²⁶Na in the p1/2–s1/2–d5/2 shell model with pairing and quadrupole forces

²⁶Na is modelled as five protons and nine neutrons outside an inert ¹²C core, in the finite basis of the orbits 0p1/2, 1s1/2 and 0d5/2 at ε = 0, 3.1 and 3.9 MeV. They interact only through isovector pairing of time-reversed states, with G = 0.6 MeV (so that a J = 0 pair in one orbit gains (j + ½)G), and the force −0.4 MeV·(r₁r₂/b²)² P₂(cos θ₁₂) between distinct nucleons, for oscillator orbitals of length b. Bound the ground-state energy E, the lowest of 362 levels.

After allowing for any numerical error, bounds are rounded outwards (lower ones down, upper ones up). Gaps come from the printed numbers, and each set of other percentages is rounded to sum to 100%, counting any unlisted rest.

Diagonal elements of the interaction V, in MeV:
p1/2–p1/2, J = 0, 1: −0.60, 0
p1/2–s1/2, J = 0, 1: 0, 0 (T = 0) and 0, 0 (T = 1)
p1/2–d5/2, J = 2, 3: 0, 0 (T = 0) and 0, 0 (T = 1)
s1/2–s1/2, J = 0, 1: −0.60, 0
s1/2–d5/2, J = 2, 3: 0.16, −0.80 (T = 0) and −0.16, 0.80 (T = 1)
d5/2–d5/2, J = 0…5: −2.92, −0.74, −0.11, 0.46, 0.56, −0.40
Between J = 0 pairs in p1/2, s1/2, d5/2, V ≈ [−0.60, −0.60, −1.04; −0.60, −0.60, −2.42; −1.04, −2.42, −2.92].

Average over all determinants of protons (p1/2)² (s1/2)² (d5/2)¹, neutrons (p1/2)² (s1/2)² (d5/2)⁵. Pair counts times means of the unrounded V, isospin 0 then 1, are 3·0 + 3·(−0.600) for p1/2–p1/2, 3·0 + 3·(−0.600) for s1/2–s1/2, 6·(−0.400) + 18·0.400 for s1/2–d5/2 and (35/12)·(−0.160) + (145/12)·0.104 for d5/2–d5/2, with a mean of 0 for the other 40 pairs. With Σε = 35.8, this centroid, which E can't exceed, is about 37.79.

H is the sum over 91 pairs of V + (ε₁ + ε₂)/13, whose lowest eigenvalues, with their (J, T), are at least −4.275 (0⁺, 1), −0.949 (3⁺, 0), −0.825 (1⁺, 0), −0.372 (2⁺, 1), −0.211 (0⁺, 1) and −0.001 (1⁺, 0). So E ≥ 91·(−4.275) ≥ −389.03. By Yang's bound one pair state holds at most 14·8/(2·20) = 14/5 pairs, so filling the multiplets gives E ≥ (42/5)·(−4.275) + (98/5)·(−0.949) + (42/5)·(−0.825) + 42·(−0.372) + (42/5)·(−0.211) + (21/5)·(−0.001) ≥ −78.85.

Minimizing ⟨H⟩ over two-body density matrices that obey necessary conditions gives a lower bound. Coupled to good angular momentum, the matrix has 30 entries, with ⟨T²⟩ ≥ 6. D, Q and G require ⟨O†O⟩ ≥ 0 for O = aa, a†a† and a†a, and T1 and T2 require ⟨O†O + OO†⟩ ≥ 0 for a†a†a† and a†a†a, in blocks labelled by the rank, parity and isospin of O. Where a row's optimum clearly violates a block not yet imposed, one is named. The last row gives up isospin averaging, to fix exactly Z = 5 valence protons.
conditions | blocks, largest size | E ≥ | gap | violated eigenvalue | time
D | 16, 3 | −388.99 | 11755% | G(1⁺, 0): −11 | 10 ms
DQ | 32, 3 | −32.58 | 1855% | G(1⁺, 0): −1.6 | 30 ms
DG | 36, 3 | 20.72 | 374% | Q(3⁺, 0): −0.25 | 40 ms
DQG | 52, 3 | 26.34 | 218% | T2(5/2⁺, 1/2): −0.12 | 40 ms
+T1 | 75, 8 | 26.34 | 218% | T2(5/2⁺, 1/2): −0.12 | 80 ms
+T2 | 102, 24 | 28.40 | 161% | – | 0.2 s
+sharp Z | 110, 48 | 31.34 | 79% | – | 1 s
From above, Hartree–Fock (0.4 s) gives 36.01 and diagonalization in the better parity sector (172 states, 50 ms) gives 34.19. So 31.34 ≤ E ≤ 34.19 MeV, with the lower bound from the +sharp Z row, whose own certificate isn't printed. Gaps to that upper bound are shares of 3.60 MeV, the trial state's gain below the centroid.

In the trial state, the DQG certificate's squares make up its gap of 7.85 MeV (G 70%, Q 30%). Of its 20 G blocks, these matter most. Listed, from unrounded values, are the lowest eigenvalue at the DQ optimum, the MeV lost if the block is dropped, its squares' value in the trial state, and the main transitions in its leading square.
block | eigenvalue | loss | value | transitions
(3⁺, 0) | −1.49 | 5.5 | 3.69 | 50% d5/2→s1/2, 29% s1/2→d5/2, 21% d5/2→d5/2
(1⁺, 0) | −1.59 | 5.3 | 1.02 | 99% d5/2→d5/2
(5⁺, 0) | −1.40 | 0.17 | 0.29 | 100% d5/2→d5/2
(1⁻, 0) | −0.51 | 0.081 | 0.02 | 96% s1/2→p1/2
(2⁺, 0) | −1.49 | 0.036 | 0.07 | 59% d5/2→s1/2, 41% s1/2→d5/2
(0⁻, 0) | −0.51 | 0.020 | 0.01 | 96% s1/2→p1/2
(3⁻, 0) | −0.49 | 0.012 | 0.05 | 98% d5/2→p1/2
(1⁺, 1) | −0.26 | 0.010 | 0.29 | 85% s1/2→s1/2, 15% d5/2→d5/2

The orbits' occupations (uncertified), and the number of pairs in the fullest J = 0 isotriplet, with I the total spin:
optimum | p1/2 | s1/2 | d5/2 | pairs | ⟨I²⟩
DQ | 3.79 | 2.41 | 7.79 | 15.89 | −152.7
DQG | 3.94 | 2.90 | 7.16 | 3.27 | 0.0
+T1 | 3.94 | 2.90 | 7.16 | 3.27 | 0.0
+T2 | 3.93 | 2.75 | 7.33 | 3.07 | 0.1
Hartree–Fock | 4.00 | 2.95 | 7.05 | 3.00 | 15.4
diagonalization | 3.97 | 2.85 | 7.18 | 2.99 | 6.0

With ⟨H⟩ ≤ 34.19 added, the last rung proves that the lowest state has, on average, 3.10 to 4.00 nucleons in p1/2, 1.30 to 3.89 in s1/2 and 6.20 to 9.00 in d5/2. So s1/2 holds at least 0.11 fewer than the 4 of simple filling.